The saturation field of the spin-1 XXZ J₁–J₂ chain with single-ion anisotropy and biquadratic exchange

Each site n ∈ ℤ has a spin Sₙ of length 1 (ħ = 1), and

H = H₀ − h Sᶻ_total, with H₀ = Σₙ [SˣₙSˣₙ₊₁ + SʸₙSʸₙ₊₁ − 0.5 SᶻₙSᶻₙ₊₁ + 0.5 (SˣₙSˣₙ₊₂ + SʸₙSʸₙ₊₂) − 0.25 SᶻₙSᶻₙ₊₂ + 2 (Sᶻₙ)² − (Sₙ·Sₙ₊₁)²].

Bracket h_sat, the least h at which the polarized state is a ground state.

Bounds and percentage ranges are rounded outwards (lower ends down, upper ends up). Excesses come from the printed numbers.

The polarized state has ⟨H₀⟩ = −0.5 × 1 − 0.25 × 1 + 2 × 1 − 1 = 0.25 per site. A magnon (one spin lowered by a step) of momentum k costs h + T(k), with T(k) = −0.5 + 2 cos k + cos 2k.

With u = cos k, h + T = h + 2u² + 2u − 1.5. This is h + 2.5 at k = 0 and h − 1.5 at k = π. Over all k, the largest root in h occurs at cos k = −1/2. Below it a magnon lowers the energy, so h_sat ≥ h₁ = 2, where h + T = 2(u + 0.5)².

N magnons that change H₀ by E prove h_sat ≥ −E/N. A site named twice is lowered twice. On Bloch sums of the magnon pairs S₁S₁, S₁S₂, S₁S₃ and S₁S₄ with momentum 0, H₀ changes by [[−1, 4, 1, 0], [4, −1.5, 2, 1], [1, 2, −1.25, 2], [0, 1, 2, −1]], with lowest level at most −5.4546, so h_sat ≥ 2.7273, above h₁. Each row below limits the span from the first magnon to the last, in sites, which cramps the larger N.

N | greatest span | states | momentum | mean span | h_sat ≥ | above h₁?
2 | 48 | 49 | 0 | 0.7 | 2.7460 | yes
3 | 24 | 324 | 0.66π | 2.5 | 2.6374 | yes
4 | 12 | 430 | 0 | 3.5 | 2.8026 | yes
5 | 8 | 378 | 0.41π | 4.2 | 2.8313 | yes
6 | 6 | 216 | π | 5.0 | 2.8673 | yes

The six magnons favour S₁S₂S₃S₄S₅S₆ (44%), S₁S₁S₃S₄S₅S₆ (5.5%) and S₁S₂S₃S₄S₆S₆ (5.5%), with the rest spread over other configurations. A matrix-product state of bond dimension 16 has ⟨H₀⟩ ≤ −2.90671 and ⟨Sᶻ⟩ ≥ −0.00001 per site, which gives h_sat ≥ (0.25 + 2.90671)/(1 + 0.00001) ≥ 3.1566.

From above, H is the sum of the translates of

K = (1/2) (Sˣ₁Sˣ₂ + Sʸ₁Sʸ₂ + Sˣ₂Sˣ₃ + Sʸ₂Sʸ₃ + Sˣ₁Sˣ₃ + Sʸ₁Sʸ₃) − (1/4) (Sᶻ₁Sᶻ₂ + Sᶻ₂Sᶻ₃ + Sᶻ₁Sᶻ₃) + (2/3) [(Sᶻ₁)² + (Sᶻ₂)² + (Sᶻ₃)²] − (1/2) [(S₁·S₂)² + (S₂·S₃)²] − h[(1/3) (Sᶻ₁ + Sᶻ₂ + Sᶻ₃)],

whose polarized state lies below all its states with 1, 2, 3 and 4 magnons beyond h ≈ 2.000, 3.462, 3.47903 and 1.731 respectively (no larger number needs more than the highest of these), so h_sat ≤ 3.480. Longer runs of sites, and added terms that cancel between translates, give these upper bounds:

cluster | equal shares | best terms added | excess over 3.1566 | time
S₁S₂S₃ | 3.480 | 3.301 | 4.6% | 0.05 s
S₁…S₄ | 3.448 | 3.175 | 0.58% | 0.07 s
S₁…S₅ | 3.350 | 3.1598 | 0.10% | 0.3 s

So 3.1566 ≤ h_sat ≤ 3.1598, which exceeds h₁ by 57.8 to 58.0%. The lower bound comes from the matrix-product state, and the upper from the row S₁…S₅, by separate certificates that are not printed.

With coupling g on (Sₙ·Sₙ₊₁)², and 2, 3 and 4 magnons kept within spans of only 32, 16 and 10 sites, which can understate or hide their binding:

g | h₁ | reached at | from 2 to 4 magnons | best upper bound on S₁…S₅
−0.25 | 2 | cos k = −1/2 | no clear gain | 2.0142
−0.5 | 2 | cos k = −1/2 | 2.1465 (N = 4) | 2.3561
−1.5 | 2 | cos k = −1/2 | 3.8172 (N = 2) | 3.9912
−2 | 2 | cos k = −1/2 | 4.9714 (N = 2) | 5.0026
−3 | 2 | cos k = −1/2 | 7.3702 (N = 2) | 7.3857